Umbrella motion of cyanophosphine

Let x measure the pyramidal distortion at P in cyanophosphine (SMILES N#CP), as mass-weighted distance from planarity along a relaxed path, in units of 1.6 √u Å. In cm⁻¹, on the whole line,

H = −6.59 d²/dx² + V, V = −23560x² + 11470x⁴.

V was fitted to CCSD(T)/def2-TZVPP energies for |x| ≤ 1.2 (rms error 400 cm⁻¹); the rounded numbers define H. Bound the lowest even and odd levels, E₀ and E₁, and their difference δ. All claims are about this model, not about experiment.

Bounds, including derived ones and any figure marked "at most", are rounded outwards (lower ones down, upper ones up). Ratios and the percentage come from the printed numbers.

V has minima of −12098.4 at x = ±1.013, with harmonic quantum 1114. A tangent to V as a function of x² is an oscillator that lies under it:

V ≈ −12100.1 + 1.674x² + 11470(x² − 1.0271)².

Dropping the last term gives E₀ ≥ −12097, from −12100.1 + √(6.59·1.674). That falls short of the best upper bound below by 99.7% of the zero-point energy, 554.0. The tangent at x² = 1.0276 gives E₁ ≥ −12084, from −12111.9 + 3√(6.59·13.144).

Bazley and Fox keep part of what was dropped: R² ≥ RPR for any projector P. For that take

V = −25807.5 + 10850x² + 11470(x² − 1.5)².

Its oscillator has states |n⟩ at −25807.5 + 267.398(2n + 1), and R = x² − 1.5 has ⟨n|R|n⟩ = 0.01232(2n + 1) − 1.5 and ⟨n + 2|R|n⟩ = 0.01232√((n + 1)(n + 2)). The rest of V is 11470R². With P on the first N states of a given parity, only finitely many levels move. For N = 1, R|0⟩ = −1.488|0⟩ + 0.01743|2⟩, so the even block is

[−155, −297; −297, −24467],

with lowest eigenvalue at least −24471; the first unmoved even level is −23400. The smaller of the two bounds E₀, and is still below the tangent bound. Upper ends in the table are Ritz values in the same N + 1 states.

The width, and δ, are taken from the bounds on E₀ and E₁ before rounding.

N | E₀ | width of E₀ | δ | time
1 | [−24471, −1082] | 23000 | ≤ 23000 | 9 ms
9 | [−15965, −10104] | 5900 | ≤ 5600 | 20 ms
18 | [−11544.415, −11544.380] | 0.035 | ≤ 0.033 | 30 ms
27 | [−11544.38554, −11544.38553] | 4.0×10⁻⁸ | ≤ 3.6×10⁻⁸ | 40 ms
36 | [−11544.38554, −11544.38553] | 1.2×10⁻¹³ | ≤ 1.1×10⁻¹³ | 60 ms
45 | [−11544.38554, −11544.38553] | 1.9×10⁻¹⁹ | ≤ 1.7×10⁻¹⁹ | 80 ms
54 | [−11544.38554, −11544.38553] | 1.1×10⁻²⁵ | [1.65319×10⁻²¹, 1.65345×10⁻²¹] | 100 ms
63 | [−11544.38554, −11544.38553] | 2.0×10⁻²⁹ | [1.65332×10⁻²¹, 1.65333×10⁻²¹] | 200 ms

The two brackets separate at N = 54. At N = 18 the lower bound on E₀ is off by at most 0.030 and the upper one by at most 0.0056. The last row also gives E₂ in [−10449.736, −10449.735] and E₃ in [−10449.736, −10449.735]. Since E₀ < V(0) = 0, the ground state of cyanophosphine dips at planarity; the higher eigenvalues of the last row's matrices show that exactly 26 levels lie below the barrier. The splitting is 4.9565×10⁻¹¹ to 4.9566×10⁻¹¹ Hz. The semiclassical estimate 1114·exp(−53.768)/√(eπ) = 1.70×10⁻²¹, with the barrier integral at the harmonic level, is 1.03 times δ.

With the same V and other masses, and R chosen afresh for each:

change | kinetic coefficient | N | E₀ | δ | lower end/1.65332×10⁻²¹
D for H throughout | 3.8 | 84 | [−11677.1, −11677.0] | [1.5574×10⁻²⁹, 1.5575×10⁻²⁹] | 9.42×10⁻⁹
T for H throughout | 2.79 | 80 | [−11737.2, −11737.1] | [4.2493×10⁻³⁵, 4.2494×10⁻³⁵] | 2.57×10⁻¹⁴

Gaps and ratios use the printed bounds unless stated. Intermediate decimals and uncertified values are each rounded from full precision. The final bounds are the row N = 63, and the worked block is the row N = 1.